The spectral gap from a supersymmetric partner

(a) On the line let W = −(1/4)e^(−2x) − (1/2)e^(−x) + 6 and H₋ = −d²/dx² + W² − W′. Its gap Δ is the slowest relaxation rate of the diffusion dX = −2W(X)dt + √2·dB. Bound Δ.
(b) As in (a), with W = −3e^(−2x) − (1/2)e^(−x) + 6.

Bounds are rounded outwards (lower ones down, upper ones up). Percentages come from the rounded numbers as printed.

(a) With Q = d/dx + W, H₋ = Q†Q annihilates the normalizable exp(−∫W). QQ† has the same spectrum without that zero, so Δ is the lowest level of H = QQ† = −d²/dx² + V, with V = W² + W′. Put y = e^(−x) > 0, so that y′ = −y and V = y⁴/16 + y³/4 − 9y²/4 − 11y/2 + 36.

The Bakry–Émery bound Δ ≥ inf 2W′ says nothing, as 2W′ = y² + y gets down to 0.

For real w(x), integrating ‖ψ′ + wψ‖² by parts gives H = A†A + U, with A = d/dx + w and U = V + w′ − w². As A†A ≥ 0, Δ ≥ inf U, and a number lies under U if the difference can be written with no negative term.

With w = ay², U = (1/16 − a²)y⁴ + y³/4 − (2a + 9/4)y² − 11y/2 + 36, and inf U is largest near a = −0.0760. For w = −y²/20,
  w′ = y²/10 and w² = y⁴/400
  U = 3y⁴/50 + y³/4 − 43y²/20 − 11y/2 + 36
  U − 151/15 = 3y⁴/50 + y³/4 − 43y²/20 − 11y/2 + 389/15 = (3/50)(y² + 25y/12 − 41/2)² + (119/2400)(y − 450/119)² + 83/8925 ≥ 0
so Δ ≥ 151/15 > 10.06.

With w = by² + a, U = (1/16 − b²)y⁴ + y³/4 − (2ab + 2b + 9/4)y² − 11y/2 + 36 − a², and inf U is largest near a = 2.71 and b = −0.250. For w = 5/2 − y²/4,
  w′ = y²/2 and w² = y⁴/16 − 5y²/4 + 25/4
  U = y³/4 − y²/2 − 11y/2 + 119/4
  U − 15 = y³/4 − y²/2 − 11y/2 + 59/4 = (y − 7/2)²(y/4 + 37/32) + (3/32)(y − 5/2)² ≥ 0
so Δ ≥ 15.

No orthogonality is needed for an upper bound on the partner. Take ψ = φ = y⁸ e^(−5y/2), so that ψ′/φ = 5y/2 − 8. Averaging over the normalized φ², ⟨yⁿ⁺¹⟩/⟨yⁿ⟩ = (n + 16)/5, so ⟨y⟩ = 16/5, ⟨y²⟩ = 272/25, ⟨y³⟩ = 4896/125 and ⟨y⁴⟩ = 93024/625. Then
  kinetic = ⟨25y²/4 − 40y + 64⟩ = 68 − 128 + 64 = 4
  potential = ⟨y⁴/16 + y³/4 − 9y²/4 − 11y/2 + 36⟩ = 5814/625 + 1224/125 − 612/25 − 88/5 + 36 = 8134/625
and Δ ≤ 4 + 8134/625 = 10634/625 < 17.02.

So 15.00 ≤ Δ ≤ 17.02, a gap of 12% of Δ itself. Numerically (uncertified) Δ ≈ 16.906. On the same scale the lower bounds 10.06 and 15.00 miss it by 40% and 11%, and the upper by 0.67%.

(b) Put y = e^(−x) > 0, so that y′ = −y and V = 9y⁴ + 3y³ − 119y²/4 − 11y/2 + 36.

The Bakry–Émery bound Δ ≥ inf 2W′ says nothing, as 2W′ = 12y² + y gets down to 0.

With w = ay², U = (9 − a²)y⁴ + 3y³ − (2a + 119/4)y² − 11y/2 + 36, and inf U is largest near a = −0.679. For w = −y²,
  w′ = 2y² and w² = y⁴
  U = 8y⁴ + 3y³ − 111y²/4 − 11y/2 + 36
  U − 11 = 8y⁴ + 3y³ − 111y²/4 − 11y/2 + 25 = y(y − 5/4)²(8y + 23) + (69/4)(y − 221/184)² + 677/5888 ≥ 0
so Δ ≥ 11.

With w = by² + a, U = (9 − b²)y⁴ + 3y³ − (2ab + 2b + 119/4)y² − 11y/2 + 36 − a², and inf U is largest near a = 3.56 and b = −3.00. For w = 7/2 − 3y²,
  w′ = 6y² and w² = 9y⁴ − 21y² + 49/4
  U = 3y³ − 11y²/4 − 11y/2 + 95/4
  U − 55/3 = 3y³ − 11y²/4 − 11y/2 + 65/12 = (y − 7/6)²(3y + 35/12) + (4/3)(y − 25/24)² ≥ 0
so Δ ≥ 55/3 > 18.33.

Take ψ = (1 − 3y/8)φ with φ = y⁷ e^(−6y), so that ψ′/φ = −9y²/4 + 9y − 7. Averaging over the normalized φ², ⟨yⁿ⁺¹⟩/⟨yⁿ⟩ = (n + 14)/12, so ⟨y⟩ = 7/6, ⟨y²⟩ = 35/24, ⟨y³⟩ = 35/18, ⟨y⁴⟩ = 595/216, ⟨y⁵⟩ = 595/144 and ⟨y⁶⟩ = 11305/1728. Then
  norm = ⟨9y²/64 − 3y/4 + 1⟩ = 105/512 − 7/8 + 1 = 169/512
  kinetic = ⟨81y⁴/16 − 81y³/2 + 225y²/2 − 126y + 49⟩ = 1785/128 − 315/4 + 2625/16 − 147 + 49 = 161/128
  potential = ⟨81y⁶/64 − 405y⁵/64 + 657y⁴/256 + 3141y³/128 − 329y²/16 − 65y/2 + 36⟩ = 33915/4096 − 26775/1024 + 43435/6144 + 12215/256 − 11515/384 − 455/12 + 36 = 61603/12288
and Δ ≤ (161/128 + 61603/12288)/(169/512) = 77059/4056 < 19.00.

So 18.33 ≤ Δ ≤ 19.00, a gap of 3.5% of Δ itself. Numerically (uncertified) Δ ≈ 18.953. On the same scale the lower bounds 11.00 and 18.33 miss it by 42% and 3.3%, and the upper by 0.25%.